Forces and potentials from energy bounds for ¹A′ and ³A′ in LiH₂³⁺ (triangle with sides R and 3R/2 at 120°, R = 1.25 bohr)

Two electrons move in the continuum around fixed nuclei: H(1) is a distance R from H(2) and Li is 3R/2 from it, at an angle of 120°, where R = 1.25. In atomic units Ĥ = h₁ + h₂ + 1/r₁₂, with h = −∇²/2 − 1/r_H(1) − 1/r_H(2) − 3/r_Li. Energies omit the nuclear repulsion, 1/1.25 + 3/1.875 + 3/2.724 ≈ 3.501. The point group is Cs, with H(1) at (1.84, 0, 0), H(2) at (0.78, −0.66, 0) and Li at (−0.87, 0.22, 0). In each of the sectors ¹A′ (totally symmetric) and ³A′, the levels are E₀ ≤ E₁ ≤ …, with each multiplet counted once. What does an enclosure of E₀ prove about the exact state?

Bounds are rounded outwards (lower ones and ρ down, upper ones up), and the factor 2λ + 2c − s is rounded up. Relative widths come from the printed numbers.

Certified lower bounds on the levels of h include −5.413 (1a′), −2.780 (2a′), −2.013 (3a′) and −1.801 (4a′). Their sums bound the levels of Ĥ, as the repulsion is positive. Bazley's projection, 1/r₁₂ ≥ (Q r₁₂ Q)⁻¹ with Q spanned by the pairs of 36 orbitals, restores part of it:

sector | some low configurations without repulsion | Bazley's E₀ ≥ | Bazley's E₁ ≥
¹A′ | (1a′)² −10.826, 1a′ 2a′ −8.193, 1a′ 3a′ −7.426 | −9.266 | −7.636
³A′ | 1a′ 2a′ −8.193, 1a′ 3a′ −7.426, 1a′ 4a′ −7.214 | −7.672 | −6.859

A normalized ψ of K correlated Gaussians has λ = ⟨Ĥ⟩ and r = (Ĥ − λ)ψ. Even with half its kinetic energy, h is certified to stay above −10.9. So with T the electrons' kinetic energy and any s > 0, Ĥ + c ≥ (T + s)/2 for c = 21.8 + s/2. Given ρ ≤ E₁ and μ ≥ ⟨r|(Ĥ + c)⁻¹|r⟩, the weighted Temple inequality bounds λ − E₀ by ε = μ(ρ + c)/(ρ − λ). Where Bazley's bound on E₀ is closer, ε is the distance to that. The part χ of ψ orthogonal to the exact state lies above ρ and has ⟨χ|Ĥ − E₀|χ⟩ ≤ ε, so ‖χ‖² ≤ b = ε/(ρ − λ) and ⟨χ|T|χ⟩ ≤ τ = 2ε + (2λ + 2c − s)b. By hydrogen's inequality ⟨χ|1/r|χ⟩ ≤ ‖χ‖‖∇χ‖, its 1/r₁₂ is at most √(bτ), and its Σ1/r over both electrons twice that. For an operator A ≥ 0, √⟨A⟩ obeys the triangle inequality, so the exact mean lies between the two values (√⟨ψ|A|ψ⟩ ± √⟨χ|A|χ⟩)², once the larger is divided by 1 − b. Each step is rounded outwards, with μ covering the rounding of λ, and each ± has one more unit in its last digit for the rounding of the root before it.

¹A′ has ρ = −7.636, s = 5 and c = 24.3. Some smaller bases give:

K | λ | μ | ε | b | τ | √(T in ψ) ± √τ | exact T
16 | −9.1008 | 0.00443 | 0.0504 | 0.0345 | 0.978 | 2.685 ± 0.990 | [2, 14]
32 | −9.10265 | 0.000551 | 0.00627 | 0.00428 | 0.122 | 2.684 ± 0.351 | [5.4, 9.3]
64 | −9.102856 | 4.74×10⁻⁵ | 0.000539 | 0.000368 | 0.0105 | 2.684 ± 0.104 | [6.6, 7.8]

At K = 128 (15 s), λ = −9.1028725 and μ = 4.50×10⁻⁶. Rounding up, ε = 0.0000512, b = 0.0000512/1.4668725 = 3.50×10⁻⁵, τ = 2·0.0000512 + 25.40·3.50×10⁻⁵ = 0.000992 and √(bτ) = 0.000187.

A | mean in ψ | its root ± √(bound in χ) | exact mean | relative width
T | 7.20577 | 2.6844 ± 0.0316 | [7.03, 7.38] | 4.9%
1/r₁₂ | 1.54974 | 1.2449 ± 0.0138 | [1.515, 1.585] | 4.5%
Σ1/r_H(1) | 0.75013 | 0.8661 ± 0.0195 | [0.716, 0.785] | 9.2%
Σ1/r_H(2) | 1.10417 | 1.0508 ± 0.0195 | [1.063, 1.146] | 7.5%
Σ1/r_Li | 5.33469 | 2.3097 ± 0.0195 | [5.24, 5.43] | 3.6%

³A′ has ρ = −6.859, s = 5 and c = 24.3. Some smaller bases give:

K | λ | μ | ε | b | τ | √(T in ψ) ± √τ | exact T
32 | −7.6493 | 0.00280 | 0.0227 | 0.0288 | 0.861 | 2.358 ± 0.929 | [2.0, 11.2]
64 | −7.65046 | 0.000313 | 0.00690 | 0.00872 | 0.261 | 2.359 ± 0.512 | [3.4, 8.4]
128 | −7.650593 | 3.74×10⁻⁵ | 0.000825 | 0.00105 | 0.0314 | 2.359 ± 0.179 | [4.7, 6.5]

At K = 256 (45 s), λ = −7.650606 and μ = 5.08×10⁻⁶. Rounding up, ε = 0.000112, b = 0.000112/0.791606 = 0.000142, τ = 2·0.000112 + 28.30·0.000142 = 0.00425 and √(bτ) = 0.000777.

A | mean in ψ | its root ± √(bound in χ) | exact mean | relative width
T | 5.56334 | 2.3587 ± 0.0653 | [5.25, 5.88] | 11%
1/r₁₂ | 0.50046 | 0.7074 ± 0.0280 | [0.461, 0.541] | 16%
Σ1/r_H(1) | 1.34408 | 1.1593 ± 0.0396 | [1.25, 1.44] | 14%
Σ1/r_H(2) | 1.77079 | 1.3307 ± 0.0396 | [1.66, 1.88] | 12%
Σ1/r_Li | 3.53318 | 1.8797 ± 0.0396 | [3.38, 3.69] | 8.8%

The total energy E is E₀ ∈ [λ − ε, λ] plus the centres' own [3.5011, 3.5012]. The virial theorem gives the force on a uniform stretch, −R dE/dR = E + ⟨T⟩:

state | E | E + ⟨T⟩ | dE/dR | the frame tends to
¹A′ | [−5.6019, −5.6016] | [1.4281, 1.7784] | [−1.43, −1.14] | expand
³A′ | [−4.1497, −4.1494] | [1.1003, 1.7306] | [−1.39, −0.88] | expand

The exact means are ordered as follows.
T: ³A′ < ¹A′
1/r₁₂: ³A′ < ¹A′
Σ1/r_H(1): ¹A′ < ³A′
Σ1/r_H(2): ¹A′ < ³A′
Σ1/r_Li: ³A′ < ¹A′